Delsarte–Yudin bounds for 128 axes on ℝP⁶ with the logarithmic repulsion −ln r

N = 128 undirected axes in ℝ⁷ act as classical particles. Two at an angle θ have the distance r = sin θ. The energy E sums −ln r over all 8128 pairs, and E₀ is its minimum.

Bounds are rounded outwards (lower ones down, upper ones up). Gaps come from the printed bounds.

With t = cos²θ, a pair has f(t) = −½ ln(1 − t). The zonal polynomials of ℝP⁶ are P₁ = (7t − 1)/6, P₂ = (33t² − 18t + 1)/16, P₃ = (143t³ − 143t² + 33t − 1)/32, P₄ = (4199t⁴ − 6188t³ + 2730t² − 364t + 7)/384, … By the addition theorem, each structure factor S_k = 1 + (1/64) Σ_pairs P_k(t) is a sum of squares. For h = Σ c_k P_k,
E = 8192 c₀ − 64 h(1) + Σ_pairs (f − h) + 64 Σ_(k≥1) c_k S_k,
so E₀ ≥ 8192 c₀ − 64 h(1) if h ≤ f and c₁, c₂, … ≥ 0.

Where should h touch f? The uniform moments are ⟨t^j⟩ = 1/7, 1/21, 5/231, 5/429, … If S₁ to S_m vanished, a particle's 127 partners would have Σ t^j = 128⟨t^j⟩ − 1 = 121/7, 107/21, 409/231, 211/429, … up to j = m. Rule m, the Gauss or Radau quadrature for these sums, puts w partners at each root t of a polynomial. As f's derivatives are nonnegative, its Hermite interpolant there is an h ≤ f. Each has c_k ≥ 0, and proves E₀ ≥ 64 Σ w f. The last column is the rule's own 1 + Σ w P_(m+1)(t), which no real configuration can make negative. All entries are calculated from the unrounded t and w.
m | polynomial | t (w) | f(t) | lower bound | S_(m+1)
1 | 889t − 121 | 0.136 (127) | 0.07315 | 594.5 | −5.7
2 | t(363t − 107) | 0 (68.36), 0.295 (58.64) | 0, 0.1746 | 655.33 | −1.2
3 | 825t² − 324t + 11 | 0.038 (87.59), 0.355 (39.41) | 0.01913, 0.2194 | 660.606 | 1.5
At m = 4, the rule has a root outside (0, 1). Rule 3 has S₅ = 1.8, S₆ = −0.23, S₇ = 1.7, S₈ = 0.84, S₉ = 1.0.

For an explicit h of degree 3, round the nodes to 0.05, 0.05, 0.35, 0.35 (doubled where h is tangent). Calculated unrounded and shown to 7 decimals, f's divided differences are
order 0: 0.0256466, 0.0256466, 0.2153915, 0.2153915
order 1: 0.5263158, 0.6324827, 0.7692308
order 2: 0.3538897, 0.4558269
order 3: 0.3397906
h = 0.0256466 + 0.5263158(t − 0.05) + 0.3538897(t − 0.05)² + 0.3397906(t − 0.05)²(t − 0.35)
= −0.0000817 + 0.503669t + 0.2009839t² + 0.3397906t³
= 0.0887964 + 0.6173346 P₁ + 0.2621937 P₂ + 0.0760371 P₃.
Here f − h = (t − 0.05)²(t − 0.35)² f⁽⁴⁾(ξ)/24 ≥ 0, h(1) = 1.0443618 and E₀ ≥ 660.58.

Rule 3 violates S₆ ≥ 0. Linear programs go further, with h ≤ f proved in interval arithmetic.
degree | k > 3 held at S_k ≈ 0 | nearest shells t (w) with w ≥ 0.01, uncertified | lower bound | next S_k ≤ −0.002 (k ≤ 16) | seconds
6 | 6 | 0 (17.14), 0.05 (71.52), 0.358 (38.34) | 660.676 | – | 0.03

The best of 276 numerical descents has, numerically, 128 inequivalent sites, with t from 0 to 0.493. Its verified energy gives 660.676 ≤ E₀ ≤ 661.312. Random positions average 733.03, so the correlation energy (the amount that the upper bound saves) is 71.72. Relative to the correlation energy, the gap is 93% at degree 1, 8.3% at 2, 0.98% at 3 and 0.89% at 6.

Of the remaining gap of 0.636, Σ (f − h) supplies 51.8% (all shares are uncertified, and from unrounded values). Here the trial's pairs are assigned to the relaxed optimum's nearest shell in t:
r | partners, relaxed | partners, trial | share of gap
0.801 | 38.3 | 38.02 | 42.3%
0.975 | 71.5 | 46.08 | 9.1%
1.000 | 17.1 | 42.91 | 0.4%
The S_k supply 48.2%. Forbidding P_k at degree 6 adds the last column to the relative gap. A 0 means zero within the solvers' tolerance.
k | c_k | relaxed S_k | trial S_k | share of gap | loss
1 | 0.618 | 0 | 3.4×10⁻⁶ | under 0.1% | 775%
2 | 0.264 | 0 | 0.00029 | 0.8% | 83%
3 | 0.0777 | 0 | 0.013 | 10.0% | 6.2%
4 | 0 | 1.5 | 1.8 | 0% | 0
5 | 0 | 1.7 | 1.0 | 0% | 0
6 | 0.00498 | 0 | 0.74 | 37.4% | 0.097%

No slack term can exceed the gap, so a ground state has every r ≥ 0.19 (by interval bounds on the last f − h; the trial's least is 0.712) and S₁ ≤ 0.636/(64c₁) ≤ 0.017.